NO¹⁴⁺ at a bond length of 0.15: a lower bound from the local energy, built term by term

An electron moves around two fixed nuclei on the z axis: A, of charge 8, at z = −0.075, and B, of charge 7, at z = 0.075. Its distances are a from A and b from B. E is the ground-state energy. In atomic units, without the constant Coulomb energy between A and B,
  H = −∇²/2 + V, with V = −8/a − 7/b.
A large variational calculation gives E ≈ −78.6031 (computed), and the continuum starts at 0. The task is to prove a lower bound without a basis set.

The configurations are |a − b| ≤ 0.15 ≤ a + b. Let c = (a² + b² − 0.0225)/(2ab), the cosine of the angle between the directions to A and B. The lowest state is unique and has no nodes, so it is a function of a and b. With Δ = ∇²,
  |∇a|² = 1, |∇b|² = 1, ∇a·∇b = c, Δa = 2/a, Δb = 2/b.

The local energy of φ = exp(−S) is
  W = Hφ/φ = V + ΔS/2 − |∇S|²/2.
For any state ψ of this form, integration by parts gives ⟨ψ|H − W|ψ⟩ = ∫|∇ψ − ψ∇φ/φ|²/2 ≥ 0, so E ≥ inf W (Barta's inequality). Here S must be finite inside the region. It may have cusps, but no kink across a surface, which would add a delta function to W. W is concave in the coefficients of S, so optimizing them is a convex problem with one constraint for each configuration, and only a few constraints are active. Adding a multiple of f to S changes W at the rate Δf/2 − ∇S·∇f. It can raise the best bound by at most its coefficient times the sum of these rates, weighted by the active constraints' Lagrange multipliers. Limits are for ε → 0⁺. Where W diverges, the constraint is that its leading coefficient is not negative, and the rates are those of that coefficient. The rates use the printed coefficients. Multipliers and optimized values are only computed. The multipliers add up to 1, apart from those where W diverges, and negligible ones are left out. “Proved” means that W ≥ the bound, with its denominators cleared, was verified rigorously for all configurations by Bernstein subdivision. Proved bounds are rounded down, and the gaps and their percentages come from the bounds and E as printed.

Start with S = αa + βb, for which
  W = (α − 8)/a + (β − 7)/b − α²/2 − β²/2 − αβc.
With β = 7 and α = 8, E ≥ −113 is proved, which leaves a gap of 34 to the computed E.
At the optimum, the active constraints are:
  (1) a = 0.2, b = 0.35 (on the axis, on the side of A): W = −α²/2 − αβ − β²/2 + 5α + 20β/7 − 60, multiplier 1
  (2) a = 0.15 + ε, b = ε (at B): εW → β − 7, multiplier 12
  (3) a = ε, b = 0.15 + ε (at A): εW → α − 8, multiplier 10
Constraint (1) lies on a = b − 0.15, where
  W = (β − 7)/b − (α + β)²/2 + 20(α − 8)/(20b − 3).

Each new term comes from a scan of simple ones, with constants sized from the variational wave function. Every candidate in turn is added, with all the coefficients roughly optimized, and one is picked by how much of the gap it closes, with a penalty for a long Δf. The other candidates shown are sampled afterwards, favouring those that gain, but leaving out any that beat it or nearly tie. Pairs of the candidates shown are tried too, though some may be skipped. A pair is kept only if it looks clearly better than those tried that include the term picked and have no tiny coefficient. The search also tries dropping a term that it added earlier, or changing any constant in it. These tries are reported only when they are adopted.

Round 1. About 55 candidates are tried for a term γf, including these:
  f = ln(0.02 + (a − b)²), Δf = 4(a − b)/(a(0.02 + (a − b)²)) − 4(a − b)/(b(0.02 + (a − b)²)) + 4(1 − c)/(0.02 + (a − b)²) + 8(a − b)²(c − 1)/(0.02 + (a − b)²)².
  f = ln(a² + b²), Δf = 12/(a² + b²) − 4a²/(a² + b²)² − 4b²/(a² + b²)² − 8abc/(a² + b²)².
  f = ln(0.02 + a² + b²), Δf = 25(33 + 400a² + 400b²)/(1 + 50a² + 50b²)².
  f = (a − b)², Δf = 12 − 4a/b − 4b/a − 4c.
With all the coefficients optimized again:
  f | rates at (1), (2), (3) | weighted sum | best γ | bound
  ln(0.02 + (a − b)²) | −15, −7.1, −7.1 | −170 | −0.22 | −86
  ln(a² + b²) | −88, 0, 0 | −88 | no gain (meaning under about 1% of what is left to gain)
  ln(0.02 + a² + b²) | −76, 0, 0 | −76 | no gain
  (a − b)² | −0.64, −0.3, −0.3 | −7.2 | −6.9 | −81
Keep (a − b)², so that S = αa + βb + γ(a − b)².
With γ = −7, β = 5.2 and α = 6.47, E ≥ −81 is proved, which leaves a gap of 2.4.
At the optimum, the active constraints are:
  (1) a = 0.091, b = 0.168 (on the side of A): multiplier 0.73
  (2) a = 0.19, b = 0.068 (on the side of B): multiplier 0.27

Round 2. About 50 candidates are tried for a term δf, including these:
  f = 1/(a² + b²), Δf = −12/(a² + b²)² + 8a²/(a² + b²)³ + 8b²/(a² + b²)³ + 16abc/(a² + b²)³.
  f = ln(0.1 + a + b), Δf = 2/(a(0.1 + a + b)) + 2/(b(0.1 + a + b)) − 2(1 + c)/(0.1 + a + b)².
  f = ln(a² + b²).
  f = 1/(a + b), Δf = −9/(200ab(a + b)³).
  f = a/(a + b), Δf = 2/(a(a + b)) − 2(2 + c)/(a + b)² − 2a/(b(a + b)²) + 4a(1 + c)/(a + b)³.
With all the coefficients optimized again:
  f | rates at (1), (2) | weighted sum | best δ | bound
  1/(a² + b²) | 2900, 2900 | 2900 | 0.00018 | −80.43
  ln(0.1 + a + b) | −12, −13 | −12 | −0.15 | −79.14
  ln(a² + b²) | −28, −48 | −33 | −0.025 | −80.14
  1/(a + b) | 170, 200 | 180 | 0.0069 | −79.81
  a/(a + b) | −0.37, −5.0 | −1.6 | −0.033 | −80.89
Keep ln(0.1 + a + b), so that S = αa + βb + γ(a − b)² + δ ln(0.1 + a + b).
With δ = −0.153, γ = −6.7, β = 5.63 and α = 6.833, E ≥ −79.17 is proved, which leaves a gap of 0.57.
At the optimum, the active constraints are:
  (1) a = 0.219, b = 0.096 (on the side of B): multiplier 0.47
  (2) a = 0.121, b = 0.198 (on the side of A): multiplier 0.38
  (3) a = 0.0365, b = 0.1135 (between A and B, on the side of A): multiplier 0.15
Constraint (3) lies on a = 0.075 + 0.5ℓ, b = 0.075 − 0.5ℓ for some ℓ, where
  W = 4γ + 40(α + 4δ − 8)/(3 + 20ℓ) + 80γℓ/(3 + 20ℓ) + 40(β + 4δ − 7)/(3 − 20ℓ) − 80γℓ/(3 − 20ℓ) − (α − β + 4γℓ)²/2.

Round 3. About 50 candidates are tried for a term ηf, including these:
  f = ln(0.01 + a²), Δf = 6/(0.01 + a²) − 4a²/(0.01 + a²)².
  f = ln(a² + b²).
  f = (a − b)²/(0.02 + (a − b)²), Δf = (9 − 2550a² + 5100ab − 2550b² + 20000a⁴ − 80000a³b + 120000a²b² − 80000ab³ + 20000b⁴)/(4ab(1 + 50a² − 100ab + 50b²)³).
  f = (a − b)⁴, Δf = 8(a − b)³/a − 8(a − b)³/b + 24(1 − c)(a − b)².
  f = ab, Δf = 2a/b + 2b/a + 2c. It makes ε²W → −2η² at a = 1/ε + 0.15, b = 1/ε, so η = 0.
  f = ln(0.35 + a − b), Δf = 2/(a(0.35 + a − b)) − 2/(b(0.35 + a − b)) + 2(c − 1)/(0.35 + a − b)².
  f = ab/(0.03 + ab), Δf = −3(27 − 3600a² − 900ab − 3600b² + 40000a³b + 40000ab³)/(4ab(3 + 100ab)³).
With all the coefficients optimized again:
  f | rates at (1), (2), (3) | weighted sum | best η | bound
  ln(0.01 + a²) | −56, −27, 220 | −3.6 | no gain
  ln(a² + b²) | −68, −61, 400 | 4.9 | no gain
  (a − b)²/(0.02 + (a − b)²) | −26, −7.8, −45 | −22 | −0.010 | −78.98
  (a − b)⁴ | −0.0090, 0.021, 0.12 | 0.022 | 3.4 | −79.09
  ln(0.35 + a − b) | −12, 3.0, 17 | −2.0 | −0.20 | −78.84
  ab/(0.03 + ab) | −19, −19, 52 | −8.4 | −0.014 | −79.09
Keep ln(0.35 + a − b), so that S = αa + βb + γ(a − b)² + δ ln(0.1 + a + b) + η ln(0.35 + a − b).
With η = −0.2, δ = −0.154, γ = −7.55, β = 5.079 and α = 7.351, E ≥ −78.86 is proved, which leaves a gap of 0.26.
At the optimum, the active constraints are:
  (1) a = 0.112, b = 0.206 (on the side of A): multiplier 0.42
  (2) a = 0.201, b = 0.118 (on the side of B): multiplier 0.38
  (3) a = 0.1165, b = 0.0335 (between A and B, on the side of B): multiplier 0.08
  (4) a = 0.083, b = 0.233 (on the axis, on the side of A): multiplier 0.07
  (5) a = 0.0285, b = 0.1215 (between A and B, on the side of A): multiplier 0.05

Round 4. About 45 candidates are tried for a term ζf, including these:
  f = ln(0.02 + (a − b)²).
  f = a²/(0.5 + a), Δf = 6/(0.5 + a) − 6a/(0.5 + a)² + 2a²/(0.5 + a)³.
  f = 1/(a + b).
  f = b²/(0.03 + b²), Δf = 6/(0.03 + b²) − 14b²/(0.03 + b²)² + 8b⁴/(0.03 + b²)³.
With all the coefficients optimized again:
  f | rates at (1), (2), (3), (4), (5) | weighted sum | best ζ | bound
  ln(0.02 + (a − b)²) | −12, −7.3, −44, −55, −73 | −19 | −0.0080 | −78.724
  a²/(0.5 + a) | 0.57, −1.5, 4.4, 1.4, 5.0 | 0.37 | no gain
  1/(a + b) | 170, 160, −1700, 200, −1900 | −85 | −0.00092 | −78.776
  b²/(0.03 + b²) | −18, −9.6, 86, −21, 38 | −3.9 | −0.0034 | −78.834
Keep ln(0.02 + (a − b)²), so that S = αa + βb + γ(a − b)² + δ ln(0.1 + a + b) + η ln(0.35 + a − b) + ζ ln(0.02 + (a − b)²).
With ζ = −0.008, η = −0.146, δ = −0.155, γ = −6.97, β = 5.2194 and α = 7.203, E ≥ −78.729 is proved, which leaves a gap of 0.13.
At the optimum, the active constraints are:
  (1) a = 0.146, b = 0.172 (on the side of A): multiplier 0.4896
  (2) a = 0.214, b = 0.105 (on the side of B): multiplier 0.4
  (3) a = 0.025, b = 0.125 (between A and B, on the side of A): multiplier 0.05
  (4) a = 0.062, b = 0.088 (between A and B, on the side of A): multiplier 0.04
  (5) a = 0.13, b = 0.02 (between A and B, on the side of B): multiplier 0.02
  (6) a = 0.08, b = 0.23 (on the axis, on the side of A): multiplier 0.0004
  (7) a = ε, b = 0.15 + ε (at A): εW → α − 0.3γ + 4δ − 120ζ/17 + 5η − 8, multiplier 0.94

Round 5. About 45 candidates are tried for a term κf, including these:
  f = ln(0.05 + a), Δf = 2/(a(0.05 + a)) − 1/(0.05 + a)².
  f = ln(0.2 + a² + b²), Δf = (249 + 400a² + 400b²)/(4(1 + 5a² + 5b²)²).
  f = ln(0.2 + a), Δf = 2/(a(0.2 + a)) − 1/(0.2 + a)².
  f = 1/(a + b).
  f = ln(0.2 + a − b), Δf = 2/(a(0.2 + a − b)) − 2/(b(0.2 + a − b)) + 2(c − 1)/(0.2 + a − b)².
  f = (a − b)⁶, Δf = 12(a − b)⁵/a − 12(a − b)⁵/b + 60(1 − c)(a − b)⁴.
  f = ln(0.2 − a + b), Δf = −2/(a(0.2 − a + b)) + 2/(b(0.2 − a + b)) + 2(c − 1)/(0.2 − a + b)².
With all the coefficients optimized again:
  f | best κ | bound
  ln(0.05 + a) | no gain
  ln(0.2 + a² + b²) | 0.078 | −78.707
  ln(0.2 + a) | no gain
  1/(a + b) | −0.00093 | −78.660
  ln(0.2 + a − b) | 0.00079 | −78.723
  (a − b)⁶ | no gain
  ln(0.2 − a + b) | −0.0050 | −78.711
Keep 1/(a + b), so that S = αa + βb + γ(a − b)² + δ ln(0.1 + a + b) + η ln(0.35 + a − b) + ζ ln(0.02 + (a − b)²) + κ/(a + b).
With κ = −0.0009, ζ = −0.008, η = −0.146, δ = −0.173, γ = −6.966, β = 5.255 and α = 7.238, E ≥ −78.662 is proved, which leaves a gap of 0.059.
At the optimum, the active constraints are:
  (1) a = 0.243, b = 0.134 (on the side of B): multiplier 0.36
  (2) a = 0.079, b = 0.105 (on the side of A): multiplier 0.21
  (3) a = 0.112, b = 0.262 (on the axis, on the side of A): multiplier 0.18
  (4) a = 0.042, b = 0.142 (on the side of A): multiplier 0.1
  (5) a = 0.17, b = 0.2 (on the side of A): multiplier 0.08
  (6) a = 0.147, b = 0.038 (on the side of B): multiplier 0.07

Round 6. About 40 candidates are tried for a term νf, including these:
  f = (a − b)⁵, Δf = 10(a − b)⁴/a − 10(a − b)⁴/b + 40(1 − c)(a − b)³.
  f = ab/(0.1 + ab), Δf = −(9 − 1200a² − 90ab − 1200b² + 4000a³b + 4000ab³)/(40ab(1 + 10ab)³).
  f = ab. It makes ε²W → −2ν² at a = 1/ε + 0.15, b = 1/ε, so ν = 0.
  f = (a − b)⁴.
  f = ln(0.01 + b²), Δf = 6/(0.01 + b²) − 4b²/(0.01 + b²)².
  f = (a − b)²/(0.01 + (a − b)²).
  f = b²/(0.05 + b), Δf = 6/(0.05 + b) − 6b/(0.05 + b)² + 2b²/(0.05 + b)³.
With all the coefficients optimized again:
  f | rates at (1), (2), (3), (4), (5), (6) | weighted sum | best ν | bound
  (a − b)⁵ | 0.0021, −0.00046, 0.013, −0.015, −0.00017, 0.012 | 0.0023 | 15 | −78.646
  ab/(0.1 + ab) | −11, 7.8, −10, 20, −10, 25 | −1.2 | −0.0099 | −78.658
  (a − b)⁴ | 0.0074, 0.011, −0.069, 0.074, 0.0034, 0.043 | 0.0032 | 0.50 | −78.659
  ln(0.01 + b²) | −43.8, 66.2, −62.5, 22.7, −48.7, 195 | −1.1 | no gain
  (a − b)²/(0.01 + (a − b)²) | −22, 170, −15, −120, 34, −130 | 6.7 | 0.00014 | −78.659
  b²/(0.05 + b) | −2.8, 6.8, −7.7, 3.7, −4.2, 17 | 0.26 | no gain
Keep (a − b)⁵, so that S = αa + βb + γ(a − b)² + δ ln(0.1 + a + b) + η ln(0.35 + a − b) + ζ ln(0.02 + (a − b)²) + κ/(a + b) + ν(a − b)⁵.
With ν = 15, κ = −0.0009, ζ = −0.0075, η = −0.19, δ = −0.173, γ = −7.168, β = 5.1194 and α = 7.372, E ≥ −78.648 is proved, which leaves a gap of 0.045.

In all, S = 7.372a + 5.1194b − 7.168(a − b)² − 0.173 ln(0.1 + a + b) − 0.19 ln(0.35 + a − b) − 0.0075 ln(0.02 + (a − b)²) − 0.0009/(a + b) + 15(a − b)⁵
gives E ≥ −78.648. The gap is 0.13% of the first one, and 0.057% of the binding energy. Optimized, all the terms give −78.646, and leaving out one that was added earlier would give:
  without (a − b)²: −79.84
  without ln(0.1 + a + b): −79.39
  without ln(0.35 + a − b): −78.786
  without ln(0.02 + (a − b)²): −78.771
  without 1/(a + b): −78.711